An electron in a tetragonal nanocrystal with 14 facets

In nm, the crystal is cut out by z ≤ 2, x + y ≤ 3 and x + y + z ≤ 4, with their images under all sign changes and the exchange of x and y. Bound the lowest eigenvalue λ of the continuum −∇² with hard walls, and the confinement energy 38.1λ/m meV for an effective mass of m = 0.25 electron masses.

Bounds are rounded outwards (lower ones down, upper ones up). Gaps, percentages and energies in meV come from the printed bounds.

facet | copies | corners | area | distance from (0, 0, 0) | copies×area/distance
z = 2 | 2 | (0, −2, 2), (2, 0, 2), (0, 2, 2), (−2, 0, 2) | 8 | 2 | 8
x + y = 3 | 4 | (3, 0, −1), (0, 3, −1), (0, 3, 1), (3, 0, 1) | 6√2 | 3√2/2 | 16
x + y + z = 4 | 8 | (3, 0, 1), (0, 3, 1), (0, 2, 2), (2, 0, 2) | 5√3/2 | 4√3/3 | 15

The volume is 32/3 + 24 + 80/3 = 184/3, and a ball of that volume has a lower level (Faber–Krahn), so λ ≥ 1.649. A trial state that is constant on scaled copies of the surface gives λ ≤ π²Σ(area/distance)/(3×volume) ≈ π²×39.000/(3×61.333), at most 2.092.

The section at height z or −z has the area S = 18 for 0 ≤ z ≤ 1 and 32 − 16z + 2z² for 1 ≤ z ≤ 2. By Faber–Krahn in the plane it costs at least V = (2.4048255…)²π/S, so the lowest level of −f″ + Vf is a lower bound. With each slab's least V, integrate −f″ + Vf = 1.64f downwards from f(2) = 0:

down to z | largest S | V ≥ | −f′/f
1.9 | 8.820 | 2.05 | 10.0
1.8 | 9.680 | 1.87 | 5.02
1.7 | 10.58 | 1.71 | 3.35
1.6 | 11.52 | 1.57 | 2.50
1.5 | 12.50 | 1.45 | 1.99
1.4 | 13.52 | 1.34 | 1.63
1.3 | 14.58 | 1.24 | 1.37
1.2 | 15.68 | 1.15 | 1.16
1.1 | 16.82 | 1.08 | 0.989
1 | 18.00 | 1.00 | 0.841
0.9 | 18.00 | 1.00 | 0.717
0.8 | 18.00 | 1.00 | 0.609
0.7 | 18.00 | 1.00 | 0.513
0.6 | 18.00 | 1.00 | 0.427
0.5 | 18.00 | 1.00 | 0.348
0.4 | 18.00 | 1.00 | 0.275
0.3 | 18.00 | 1.00 | 0.205
0.2 | 18.00 | 1.00 | 0.138
0.1 | 18.00 | 1.00 | 0.073
0 | 18.00 | 1.00 | 0.0085

With no node and f still growing at the middle, λ ≥ 1.64. Among states even under x → −x, y → −y and z → −z, Liu's Crouzeix–Raviart bound (8586 faces) puts the first two levels above 1.70 and 4.55. Given the second, Lehmann–Goerisch turns each Ritz upper bound into a lower one, here with polynomials on 73 tetrahedra:

degree | functions | lower | upper | gap/upper | time
2 | 93 | 1.777 | 1.797 | 1.1% | 30 ms
3 | 316 | 1.7841 | 1.7854 | 0.073% | 60 ms
4 | 754 | 1.78455 | 1.78480 | 0.014% | 0.1 s
6 | 2567 | 1.784655 | 1.784690 | 0.0020% | 0.6 s

With 1.784655 ≤ λ ≤ 1.784690, the energy is 271.981 to 271.987 meV, of which Faber–Krahn proves 92% and the slices 92%. The lowest level that is odd under x → −x lies in [3.51394, 3.51465], by the same method, so it is 263.53 to 263.66 meV higher. The lowest level that is odd under z → −z lies in [3.78084, 3.78174], by the same method, so it is 304.21 to 304.36 meV higher.